Critical couplings of the triangular well, from Birman–Schwinger traces

In the continuum in three dimensions, H = −∇² − g v(r) (ħ = 1, mass ½), with v(r) = 1 − r for r < 1 and v = 0 beyond. Bound states with ℓ = 0 appear at couplings g₁ < g₂ < …. Bound the first two from the sums Tₙ = Σⱼ gⱼ⁻ⁿ, then repeat for ℓ = 1 and for ℓ = 2.

Bounds are rounded outwards (lower ones down, upper ones up). Percentages come from the printed numbers.

At zero energy the radial function is f, with f″ + 2f′/r = −g v f and f(0) = 1. It joins 1/r at r = 1 when the Jost function D(g) = f(1) + f′(1) vanishes. In f = Σ(−g)ⁿfₙ, with f₀ = 1, the step from v fₙ to fₙ₊₁ turns r^p into r^(p+2)/((p + 2)(p + 3)). With D = Σ(−g)ⁿdₙ, so that dₙ₊₁ = ∫₀¹ r v fₙ dr:

v f₀ = 1 − r
f₁ = r²/6 − r³/12
d₁ = 1/2 − 1/3 = 1/6 ≈ 0.1666667
v f₁ = r²/6 − r³/4 + r⁴/12
f₂ = r⁴/120 − r⁵/120 + r⁶/504
d₂ = 1/24 − 1/20 + 1/72 = 1/180 ≈ 0.005555556
v f₂ = r⁴/120 − r⁵/60 + 13r⁶/1260 − r⁷/504
f₃ = r⁶/5040 − r⁷/3360 + 13r⁸/90720 − r⁹/45360
d₃ = 1/720 − 1/420 + 13/10080 − 1/4536 = 1/12960 ≈ 0.00007716049
v f₃ = r⁶/5040 − r⁷/2016 + r⁸/2268 − r⁹/6048 + r¹⁰/45360
f₄ = r⁸/362880 − r⁹/181440 + r¹⁰/249480 − r¹¹/798336 + r¹²/7076160
d₄ = 1/40320 − 1/18144 + 1/22680 − 1/66528 + 1/544320 = 1/1710720 ≈ 5.845492×10⁻⁷
d₅ = 1/359251200

Decimals are shown rounded, and later steps use unrounded values. D is the determinant Π(1 − g/gⱼ) of a positive kernel, so T₁ = d₁, T₂ = d₁T₁ − 2d₂, and so on by Newton's identities:

T₂ = 1/36 − 1/90 = 1/60 ≈ 0.016666667
T₃ = 1/360 − 1/1080 + 1/4320 = 1/480 ≈ 0.0020833333
T₄ = 1/2880 − 1/10800 + 1/77760 − 1/427680 = 7/26400 ≈ 0.00026515152
T₅ ≈ 0.000033820346

Positivity means Tₙ^(−1/n) < g₁ < Tₙ₋₁/Tₙ. By Bonferroni's inequalities, the first zero of D cut off at order n is a lower bound for odd n and an upper one for even n. A validated node count gives 7.8373474 < g₁ < 7.8373475, and brackets give each printed bound's relative error, from the middle of that interval.

n | Tₙ^(−1/n) | Tₙ₋₁/Tₙ | zero at order n
1 | 6.00 (23%) | none | 6.00 (23%)
2 | 7.745 (1.2%) | 10.00 (28%) | 8.30 (5.9%)
3 | 7.8297 (0.098%) | 8.00 (2.1%) | 7.814 (0.30%)
4 | 7.83657 (0.0099%) | 7.858 (0.26%) | 7.83822 (0.011%)
5 | 7.837262 (0.0011%) | 7.8400 (0.034%) | 7.837325 (0.00029%)

Four traces also define a 2×2 Ritz problem, (T₁ − gT₂)(T₃ − gT₄) = (T₂ − gT₃)², or g² − 120g + 880 = 0. Its roots G₁ ≈ 7.8464 and G₂ ≈ 112.15 give g₁ ≤ 7.8464, 2.3 times closer than T₃/T₄, and g₂ ≤ 112.2. Taking G₂⁻⁴ ≈ 6.32×10⁻⁹ out of T₄ raises that trace's bound from 7.836578 to g₁ ≥ 7.836624, which removes 6.0% of its error. Taking G₁⁻² ≈ 0.016243 out of T₂ gives g₂ ≥ 48.5, which is 13% below the node count's g₂ ≈ 55.977.

For ℓ = 1, the divisor is (p + 2)(p + 5) and D = f(1) + f′(1)/3:
v f₀ = 1 − r
f₁ = r²/10 − r³/18
d₁ = 1/6 − 1/9 = 1/18 ≈ 0.05555556
v f₁ = r²/10 − 7r³/45 + r⁴/18
f₂ = r⁴/280 − 7r⁵/1800 + r⁶/972
d₂ = 1/120 − 7/675 + 1/324 = 17/16200 ≈ 0.001049383
v f₂ = r⁴/280 − 47r⁵/6300 + 239r⁶/48600 − r⁷/972
f₃ = r⁶/15120 − 47r⁷/441000 + 239r⁸/4276800 − r⁹/104976
d₃ = 1/5040 − 47/132300 + 239/1166400 − 1/26244 = 5123/514382400 ≈ 9.959516×10⁻⁶
d₄ ≈ 5.675325×10⁻⁸
T₂ = 1/324 − 17/8100 = 2/2025 ≈ 0.0009876543
T₃ = 1/18225 − 17/291600 + 5123/171460800 = 907/34292160 ≈ 0.00002644919
T₄ = 907/617258880 − 17/16402500 + 5123/9258883200 − 99347/437626901250 = 18083/23816430000 ≈ 7.592658×10⁻⁷
Then g² − 319.0553g + 9813.563 = 0, so 33.878 ≤ g₁ ≤ 34.49 and, from T₂, 82 ≤ g₂ ≤ 285.

For ℓ = 2, the divisor is (p + 2)(p + 7) and D = f(1) + f′(1)/5:
v f₀ = 1 − r
f₁ = r²/14 − r³/24
d₁ = 1/10 − 1/15 = 1/30 ≈ 0.03333333
v f₁ = r²/14 − 19r³/168 + r⁴/24
f₂ = r⁴/504 − 19r⁵/8400 + r⁶/1584
d₂ = 1/280 − 19/4200 + 1/720 = 11/25200 ≈ 0.0004365079
v f₂ = r⁴/504 − 107r⁵/25200 + 401r⁶/138600 − r⁷/1584
f₃ = r⁶/33264 − 107r⁷/2116800 + 401r⁸/14414400 − r⁹/199584
d₃ = 1/15120 − 107/882000 + 401/5544000 − 1/71280 = 1091/349272000 ≈ 3.123640×10⁻⁶
d₄ = 1769/124864740000
T₂ = 1/900 − 11/12600 = 1/4200 ≈ 0.0002380952
T₃ = 1/126000 − 11/756000 + 1091/116424000 = 107/38808000 ≈ 2.757163×10⁻⁶
T₄ = 107/1164240000 − 11/105840000 + 1091/10478160000 − 1769/31216185000 ≈ 3.542700×10⁻⁸
Then g² − 629.5331g + 42273.70 = 0, so 72.89 ≤ g₁ ≤ 76.5 and, from T₃, 124 ≤ g₂ ≤ 554.

In these two cases node counts give g₁ ≈ 33.968 and 73.575, and g₂ ≈ 106.88 and 170.87, so g₂/g₁ goes from 7.14 to 3.15 and 2.32. Bargmann's 1/T₁ now falls short of g₁ by 47% and 59%, and T₂^(−1/2) by 6.3% and 12%. These intervals don't order the second ℓ = 0 level and the first ℓ = 2 level, which the node count puts at g ≈ 55.977 and 73.575.